Local energies of the spin-(3/2, 1) Heisenberg chain with a field along z

Each cell n ∈ ℤ has spins aₙ and bₙ of lengths 3/2 and 1 (ħ = 1), and

H = Σₙ [aₙ·bₙ + bₙ·aₙ₊₁ − 0.5 (aᶻₙ + bᶻₙ)].

Bound the ground-state energy per cell, e, by Barta's inequality with Jastrow functions.

Bounds are rounded outwards (lower ones down, upper ones and ⟨H⟩ up). Gaps come from the printed bounds.

Turning every aₙ by π about z leaves no positive off-diagonal element. The ground state is then nonnegative, so for any ψ > 0, e is an average of the local energy Hψ/ψ per cell over configurations, and at least its minimum. For spins of length s and z component m, put ψ = φ Π √binomial(2s, s + m). A step from m to m ± 1 then contributes s ∓ m in place of a square root. A pattern lists the sites in the order a₁, b₁, a₂, … and repeats. In patterns, +, 0 and − are m = 1, 0 and −1. Single and double arrows are m = ±½ and ±3/2.

For φ = 1 the local energy is 1.75 on ⇑+, −3.75 on ⇑0, −9.25 on ⇑−, −1.75 on ↑+, −5.25 on ↓+ and −8.75 on ⇓+, and a search of all patterns finds nothing lower than −9.25.

For φ = Πₙ u^((aᶻₙ)²), lowering aᶻₙ and raising bᶻₙ multiplies φ by u^(−2aᶻₙ + 1); lowering bᶻₙ and raising aᶻₙ₊₁, by u^(2aᶻₙ₊₁ + 1) (with the values before the move).

pattern | local energy | at u = 5/3
⇑+ | 1.75 | 1.7500
⇑0 | −0.75 − 3u⁻² | −1.8300
⇑− | −3.25 − 6u⁻² | −5.4100
↑+ | 0.25 − 2u² | −5.3056
↑0 | −2.25 − u² | −5.0278
↓+ | −5.25 | −5.2500
⇓+ | −2.75 − 6u⁻² | −4.9100

Each piece of the local energy depends on at most two consecutive spins, so a configuration is a path through overlapping words, and the lowest is a cycle. The table shows a few, including the lowest from a search of them all, the pattern ⇑−, so e ≥ −5.41.

For φ = Πₙ u^(bᶻₙ) v^(2 (aᶻₙbᶻₙ + bᶻₙaᶻₙ₊₁)), lowering aᶻₙ and raising bᶻₙ multiplies φ by u v^(−2bᶻₙ₋₁ + 2aᶻₙ − 2bᶻₙ + 2aᶻₙ₊₁ − 2); lowering bᶻₙ and raising aᶻₙ₊₁, by u⁻¹ v^(−2aᶻₙ + 2bᶻₙ − 2aᶻₙ₊₁ + 2bᶻₙ₊₁ − 2).

pattern | local energy | at u = 5/6, v = 5/6
⇑+ | 1.75 | 1.7500
⇑0 | −0.75 − 3uv⁴ | −1.9556
⇑− | −3.25 − 6uv⁸ | −4.4128
↑+ | 0.25 − 2u⁻¹ | −2.1500
↑0 | −0.25 − u⁻¹v⁻⁴ − 2u | −4.4050
⇓+ | −2.75 − 6u⁻¹v⁸ | −4.4245

With words of four spins, the search finds no cycle below the pattern ⇓+, so e ≥ −4.4245.

A matrix-product state of bond dimension 32 gives e ≤ −4.111. Each row below optimizes one factor for every product of z components of its type, but for the conserved total, whose factor affects only ⟨H⟩ and is tuned for that. Distances count places in the order above. The factors printed above were simplified, so a row of the same type can do better. A gap is the distance to −4.111 as a fraction of |e| ≈ 4.111.

products | factors | e ≥ | gap | some lowest patterns | ⟨H⟩ in ψ | time without ⟨H⟩
one site, degree ≤ 2 | 3 | −5.25001 | 28% | ⇑−, ↑0, ↓+ | −2.440 | 0.02 s
pairs, distance ≤ 1 | 5 | −4.410 | 7.3% | ⇑−, ↑0, ⇓+ | −3.778 | 0.03 s
pairs, distance ≤ 2 | 7 | −4.395 | 6.9% | ⇑−, ↑0, ⇓+ | −3.739 | 0.06 s
pairs, distance ≤ 3 | 9 | −4.340 | 5.6% | ⇑−, ↑0, ⇓+ | not computed | 0.6 s
degree ≤ 4, distance ≤ 1 | 14 | −4.330 | 5.3% | ⇑−, ↑0, ⇓+ | −3.777 | 0.2 s

So local energies and that state give −4.330 ≤ e ≤ −4.111. The lower bound comes from the optimized factors of the row “degree ≤ 4, distance ≤ 1”, by a separate certificate that is not printed. For comparison, locally translation-invariant density matrices on five spins give e ≥ −4.150 (0.8 s), a gap of 0.039, which is 5.6 times narrower than the 0.219 of local energies. Altogether, with those density matrices, −4.150 ≤ e ≤ −4.111.